Where are the electrons of Bk²²⁺?

The berkelium ion Bk²²⁺ has 75 electrons and a fixed nucleus, with H = Σᵢ(−½∇ᵢ² − 97/rᵢ) + W (continuum, nonrelativistic, atomic units), where W sums 1/rᵢⱼ over 2775 pairs. Let n count the electrons within R of the nucleus. Bound ⟨n⟩ in an exact ground state, of energy E, for R = 0.021, 0.07, 0.18, 0.51 and 1 bohr.

Bounds are rounded outwards (lower ones down, upper ones up). The gap and percentages come from the printed numbers.

The Hartree–Fock determinant [Xe] 4f¹⁴ 5d⁷ ⁴F gives E ≤ −28933. So for any number t, a lower bound L on H + tn gives, in the ground state, t⟨n⟩ ≥ L − E ≥ L + 28933. Smearing the 75 electrons to Gaussians of width s lowers their repulsion, and their difference from a screening charge (charges q shaped like exp(−r²/a²)) has a positive Coulomb energy. Dropping that square gives Onsager's inequality W ≥ Σᵢu(rᵢ) − D, with u(r) = maxₛ[Σq erf(r/√(a² + s²))/r − 1/(√(2π)s)] and D = ΣΣqq′/√(π(a² + a′²)). That leaves independent electrons, whose lowest levels we add up. At t = 0, (q, a) = (3.3, 0.02), (13.1, 0.072), (32, 0.21), (26.5, 0.51) gives D ≤ 9699.84 (the unrounded sum of self-energies near 217, 951, 1945, 549 and cross terms near 653, 565, 193, 2131, 761, 1735). At a few radii, with one term for each Gaussian and the smeared electron's self-energy last, adding the terms as rounded:

r | best s | u(r) | screened charge 97 − ru
0.01 | 0.011 | 153 + 202 + 172 + 59 − 36 = 550 | 91.5
0.03 | 0.016 | 99 + 190 + 170 + 59 − 25 = 493 | 82.2
0.1 | 0.035 | 33.0 + 120.9 + 157.9 + 57.8 − 11.4 = 358.2 | 61.2
0.3 | 0.083 | 11.0 + 43.7 + 100.2 + 52.0 − 4.8 = 202.1 | 36.4
1 | 0.34 | 3.30 + 13.10 + 31.99 + 25.94 − 1.17 = 73.16 | 23.8

Lower bounds on the filled levels of −½∇² − 97/r + u are 1s² −4171.35, 2s² −753.07, 2p⁶ −732.49, 3s² −209.61, 3p⁶ −199.00, 3d¹⁰ −178.68, 4s² −69.40, 4p⁶ −64.30, 4d¹⁰ −54.62, 4f¹⁴ −41.11, 5s² −29.10, 5p⁶ −26.90, 5d⁷ −22.89, so E ≥ −19669.97 − 9699.84 ≥ −29370. That gap, 437 or 1.5% of the upper bound's size, gets divided by t, so t can't be small, while a large t distorts the atom.

The term tn is a barrier of radius R for t > 0, which bounds the count from below, and a well for t < 0, which bounds it from above. The screening is refitted each time. The table has the best t tried from a round series, and, if that gives information, a smaller and a larger one.

R | t | L | count
0.021 | 1000 | −27419 | ≥ 1.5
0.021 | 2000 | −25678 | ≥ 1.6
0.021 | 5000 | −22060 | ≥ 1.3
0.021 | −700 | −30872 | ≤ 2.8
0.021 | −1500 | −32748 | ≤ 2.6
0.021 | −3000 | −36875 | ≤ 2.7
0.07 | 200 | −27447 | ≥ 7.4
0.07 | 500 | −24942 | ≥ 7.9
0.07 | 1000 | −22067 | ≥ 6.8
0.07 | −150 | −30951 | ≤ 13.5
0.07 | −300 | −32669 | ≤ 12.5
0.07 | −700 | −38046 | ≤ 13.1
0.18 | 70 | −27490 | ≥ 20.6
0.18 | 150 | −25562 | ≥ 22.4
0.18 | 300 | −22902 | ≥ 20.1
0.18 | −70 | −31444 | ≤ 35.9
0.18 | −150 | −34135 | ≤ 34.7
0.18 | −300 | −40084 | ≤ 37.2
0.51 | 20 | −28186 | ≥ 37.3
0.51 | 50 | −26591 | ≥ 46.8
0.51 | 100 | −24594 | ≥ 43.3
0.51 | −30 | −31250 | ≤ 77.3 (no information)
0.51 | −70 | −33986 | ≤ 72.2
0.51 | −150 | −39864 | ≤ 72.9
1 | 20 | −27962 | ≥ 48.5
1 | 50 | −26151 | ≥ 55.6
1 | 100 | −23802 | ≥ 51.3
1 | −700 | −81842 | ≤ 75.6 (no information)

For the barrier of height 2000 and radius 0.021, (q, a) = (2.7, 0.022), (13.8, 0.074), (33.7, 0.22), (24.5, 0.53) gives D ≤ 9417.05 and, per electron, the lower bounds 1s² −2799.43, 2p⁶ −673.87, 2s² −643.21, 3s² −186.72, 3p⁶ −185.16, 3d¹⁰ −182.59, 4s² −63.49, 4p⁶ −60.80, 4d¹⁰ −55.94, 4f¹⁴ −42.43, 5s² −27.54, 5p⁶ −26.10, 5d⁷ −23.50, so H + tn ≥ −16260.18 − 9417.05 ≥ −25678. Hence ⟨n⟩ ≥ (−25678 + 28933)/2000 ≥ 1.6.

For the well of depth 1500 and radius 0.021, (q, a) = (4, 0.02), (12.7, 0.071), (31.7, 0.21), (26.3, 0.5) gives D ≤ 9909.16 and, per electron, the lower bounds 1s² −5351.69, 2p⁶ −821.56, 2s² −808.97, 3s² −221.32, 3p⁶ −219.80, 3d¹⁰ −176.39, 4s² −72.47, 4p⁶ −69.82, 4d¹⁰ −53.95, 4f¹⁴ −40.51, 5s² −30.12, 5p⁶ −28.62, 5d⁷ −22.82, so H + tn ≥ −22838.22 − 9909.16 ≥ −32748. Hence ⟨n⟩ ≤ (−32748 + 28933)/(−1500) ≤ 2.6.

Taking the best rows, and that the count lies between 0 and 75:

R | subshells with ⟨r⟩ < R | determinant's count | certified count | enclosed charge 97 − ⟨n⟩
0.021 | 1s | 2.0 | 1.6 to 2.6 | 94.4 to 95.4
0.07 | 1s 2s 2p | 10.0 | 7.9 to 12.5 | 84.5 to 89.1
0.18 | 1s 2s 2p 3s 3p 3d | 27.7 | 22.4 to 34.7 | 62.3 to 74.6
0.51 | 1s 2s 2p 3s 3p 3d 4s 4p 4d 4f | 60.0 | 46.8 to 72.2 | 24.8 to 50.2
1 | 1s 2s 2p 3s 3p 3d 4s 4p 4d 4f 5s 5p 5d | 73.7 | 55.6 to 75.0 | 22.0 to 41.4

The intervals span 50%, 46%, 44%, 42% and 26% of the determinant's counts. On average at most 19.4 electrons lie beyond 1 bohr.